Boundary terms in a cluster bound for the Hubbard model with correlated hopping on the kagome strip at n = 1

Spin-½ electrons move on an infinite one-dimensional lattice with sites A, B, C, D and E in each cell. Each cell's bonds, with the far end's cell offset in brackets, are of three types:
  α (spokes): A–B, A–C, A–D, A–E
  β (edges): B–D, C–E
  γ (edges): D–B(1), E–C(1)
Coordination numbers are 4 for A, and 3 for B, C, D and E.

  H = Σ_bonds [−t T_ij + κ(X_ij + X_ji)] + Σ_sites U d_i,

with T_ij = Σ_σ (c†_iσ c_jσ + h.c.), n_i = n_i↑ + n_i↓, d_i = n_i↑ n_i↓ and X_ij = Σ_σ (c†_iσ c_jσ + h.c.) n_i,−σ. Here t = 1, κ = 0.6 and U = 2. There is n = 1 electron per site, and e is the ground-state energy per site.

Take the cluster A0 B0 C0 D0 E0 B1, with sites numbered 1 to 6 in that order. Sites are named by position, so B1 is site B of cell 1. Which equalities between the means of equivalent operators raise its lower bound on e most, once the weights of H's own terms are optimized?

Bounds are rounded outwards (lower ones down, upper ones up). Gaps and percentages come from the printed numbers.

Averaging a ground state over the lattice's symmetries keeps its energy and gives equivalent terms equal means. The equivalent sites are B ~ C ~ D ~ E. So if a cluster operator h has the same total coefficient, for each type of term, as one cell of H − μ Σ n_i, then 5e − 5μ = ⟨h⟩, which is at least the lowest level λ of h over all sectors of particle number and Sᶻ. Each bound has its own best μ, and a cluster's means refer to a mixture of the lowest states of h with the right density. The cluster has the bonds α 12 13 14 15, β 24 35, γ 46. Equal weights give
  h = −(T_12 + T_13 + T_14 + T_15 + T_24 + T_35) − 2 T_46 + 2 d_1 + 1.6(d_2 + d_3 + d_4 + d_5 + d_6) + 0.6(X_12 + X_13 + X_14 + X_15 + X_21 + X_24 + X_31 + X_35 + X_41 + X_42 + X_51 + X_53) + 1.2(X_46 + X_64) − μ[n_1 + 0.8(n_2 + n_3 + n_4 + n_5 + n_6)],
and e ≥ −0.44426 at μ ≈ 2.04. The largest sector has 400 states. Some of the means that should agree are (uncertified)
  d_2 0.303, d_3 0.181, d_4 0.101, d_5 0.181, d_6 0.150;
  T_12 0.555, T_13 0.531, T_14 0.530, T_15 0.531;
  X_12 0.087, X_13 0.060, X_14 0.129, X_15 0.060;
  X_21 0.151, X_31 0.059, X_41 0.113, X_51 0.059;
  T_24 0.608, T_35 0.849;
  X_24 0.266, X_35 0.233, X_42 0.087, X_53 0.233;
  X_46 0.448, X_64 0.546;
  n_2 1.195, n_3 1.025, n_4 0.841, n_5 1.025, n_6 1.006.
The optimized weights, at μ = 2.04, round to
  h = −0.76 T_12 − 1.14(T_13 + T_15)/2 − 2.1 T_14 − 2 T_24 − 2 T_46 + 0.5 X_12 + 0.91(X_13 + X_15)/2 + 0.99 X_14 + 0.4 X_21 + 0.46(X_31 + X_51)/2 + 1.54 X_41 + 0.99 X_24 − 0.05(X_35 + X_53)/2 + 1.46 X_42 + 1.61 X_46 + 0.79 X_64 + 2 d_1 + 1.96 d_2 + 0.48(d_3 + d_5)/2 + 5 d_4 + 0.56 d_6 − 2.04 n_1 − 1.7 n_2 − 0.49(n_3 + n_5)/2 − 5.51 n_4 − 0.46 n_6.
With 0, 1, 2, … electrons the lowest levels are about 0.00, −7.73, −10.84, −11.63, −12.01, −12.132, −12.131, −12.130, −12.127, −12.05, −11.99, −11.10, −10.40. The proved minimum gives e ≥ [−12.13175 + 2.04 × 5]/5 = −0.38635. A separate certificate, not shown, has less rounded coefficients, and its own minimum over all particle numbers gives −0.38601.

Upper bounds come from trial states. Uncorrelated sites, filled at random so as to minimize just the on-site terms, have energy 0. A Hartree–Fock state in a doubled cell (local spins up to 0.39, hardly any net spin) gives e ≤ −0.18839. Matrix-product states of bond dimension 16, 40 and 100 give e ≤ −0.29443, −0.30660 and −0.31140. A gap is the distance from a lower bound to −0.31140, relative to the energy 0.31140 gained over the uncorrelated sites.

If operators F and G are equivalent in the lattice, a multiple of F − G may be added to h, and the best one forces ⟨F⟩ = ⟨G⟩. We write S_i for the spin at i, S_ij = ½ c†_i σ c_j + h.c. (σ being the Pauli matrices) and R_kij = c†_k↑ c†_k↓ (c_i↓ c_j↑ + c_j↓ c_i↑) + h.c. For the five types of operator whose means disagree most, among simple ones on up to three orbitals, imposing just the most violated relation gives
  n_2 T_34 − n_3 T_25, with mean 0.162: e ≥ −0.38550;
  n_2 T_45 − n_5 T_23, with mean 0.162: e ≥ −0.38550;
  T_45 − T_23, with mean 0.133: e ≥ −0.38562;
  T_34 − T_25, with mean 0.133: e ≥ −0.38562;
  X_34 − X_25, with mean 0.108: e ≥ −0.38547.
Each step below makes such trials and keeps the best, reoptimizing all coefficients. An arrow is a translation, and ~ another symmetry.
step | F | G | their sites | ⟨F⟩, ⟨G⟩ before | both after | lower bound | its rise as a share of the starting gap
1 | X_34 | X_25 | C0 D0 ~ B0 E0 | −0.007, −0.115 | −0.040 | −0.38547 | 0.7%
2 | S_2·S_4 | S_3·S_5 | B0 D0 ~ C0 E0 | −0.231, −0.340 | −0.250 | −0.38337 | 2.8%
3 | n_5 S_1·S_4 | n_3 S_1·S_2 | E0 A0 D0 ~ C0 A0 B0 | −0.125, −0.178 | −0.140 | −0.38243 | 1.3%
4 | d_3 T_45 | d_5 T_23 | C0 D0 E0 ~ E0 B0 C0 | 0.002, −0.047 | −0.010 | −0.38206 | 0.5%
5 | d_3 T_15 | d_4 T_12 | C0 A0 E0 ~ D0 A0 B0 | 0.162, 0.111 | 0.128 | −0.38180 | 0.3%
6 | d_1 T_24 | d_1 T_35 | A0 B0 D0 ~ A0 C0 E0 | 0.141, 0.090 | 0.121 | −0.38132 | 0.6%
7 | S_2·S_15 | S_4·S_13 | B0 A0 E0 ~ D0 A0 C0 | 0.035, −0.006 | −0.009 | −0.38085 | 0.6%
8 | S_3·S_25 | S_5·S_34 | C0 B0 E0 ~ E0 C0 D0 | 0.105, 0.068 | 0.076 | −0.38062 | 0.3%
9 | X_32 | X_45 | C0 B0 ~ D0 E0 | −0.014, −0.084 | −0.049 | −0.38036 | 0.3%
10 | X_25 | X_43 | B0 E0 ~ D0 C0 | −0.041, −0.075 | −0.036 | −0.38014 | 0.3%
11 | n_2 T_45 | n_5 T_23 | B0 D0 E0 ~ E0 B0 C0 | −0.125, −0.188 | −0.105 | −0.37985 | 0.4%
12 | n_2 T_34 | n_3 T_25 | B0 C0 D0 ~ C0 B0 E0 | −0.106, −0.159 | −0.102 | −0.37961 | 0.3%
13 | n_2 n_3 n_5 | n_2 n_3 n_4 | B0 C0 E0 ~ B0 C0 D0 | 1.078, 1.048 | 1.058 | −0.37946 | 0.2%
14 | R_423 | R_523 | D0 B0 C0 ~ E0 B0 C0 | −0.019, −0.048 | −0.028 | −0.37921 | 0.3%
15 | X_54 | X_45 | E0 D0 ~ D0 E0 | −0.036, −0.067 | −0.044 | −0.37894 | 0.4%

At step 2 the largest mismatch, 0.167 between n_2 T_45 and n_5 T_23, would have gained 0.00058, against 0.00210 for the one kept.

Optimizing the weights of H's terms imposes 22 relations and gives −0.38601. Whole families, with P_ij = c†_i↑ c†_i↓ c_j↓ c_j↑ + h.c. and Y_ij = Σ_σ (c†_iσ c_jσ + h.c.)(n_i,−σ − n_j,−σ)², add to that:
family | more relations | lower bound | share of that gap closed
+ n_k S_i·S_j | 21 | −0.38231 | 5.0%
+ S_i·S_j | 6 | −0.38290 | 4.2%
+ R_kij | 21 | −0.38303 | 4.0%
+ n_i d_j | 17 | −0.38332 | 3.6%
+ S_k·S_ij | 21 | −0.38368 | 3.1%
+ n_i n_j | 6 | −0.38397 | 2.7%
+ n_k T_ij | 21 | −0.38418 | 2.5%
+ P_ij | 6 | −0.38437 | 2.2%
+ d_k T_ij | 21 | −0.38444 | 2.1%
+ d_i d_j | 6 | −0.38448 | 2.1%
+ X_ij | 7 | −0.38454 | 2.0%
+ n_k n_i n_j | 6 | −0.38455 | 2.0%
+ T_ij | 2 | −0.38514 | 1.2%
+ d_k S_i·S_j | 21 | −0.38514 | 1.2%
+ Y_ij | 6 | −0.38566 | 0.5%
+ the families on up to two orbitals together | 56 | −0.37723 | 12%
The first eight families' largest mismatches at the optimized weights are n_1 S_2·S_4 −0.172 against n_1 S_3·S_5 −0.271; S_2·S_4 −0.230 against S_3·S_5 −0.338; R_534 −0.024 against R_234 −0.057; n_3 d_5 0.199 against n_4 d_2 0.149; S_3·S_25 0.123 against S_4·S_25 0.050; n_3 n_5 1.060 against n_2 n_4 0.989; n_2 T_45 −0.057 against n_5 T_23 −0.219; P_24 0.070 against P_35 0.044.
The last row took 5 s from a warm start, and the 15 chosen relations reach 81% of its gain over their starting point.

The gap 0.06583 of the best bound splits among the terms of H by the difference of their uncertified means:
term | coefficient per site | mean in the bound | in the best trial state | part of the gap
d_i on A | 0.4 | 0.130 | 0.182 | 0.021
d_i on B, C, D and E | 1.6 | 0.171 | 0.154 | −0.027
T_ij on α bonds | −0.8 | 0.552 | 0.466 | 0.069
X_ij on α bonds with i on A | 0.48 | 0.090 | 0.044 | −0.022
X_ij on α bonds with i on B, C, D and E | 0.48 | 0.130 | 0.059 | −0.034
T_ij on β bonds | −0.4 | 0.674 | 0.844 | −0.068
X_ij on β bonds | 0.48 | 0.172 | 0.280 | 0.052
T_ij on γ bonds | −0.4 | 0.638 | 0.390 | 0.099
X_ij on γ bonds | 0.48 | 0.156 | 0.107 | −0.024

Result: −0.37723 ≤ e ≤ −0.31140, a gap of 21%. The lower bound comes from adding the families on up to two orbitals together, by a separate certificate that is not shown. The best mean-field energy found, −0.18839, is too high by 0.12301 to 0.18884.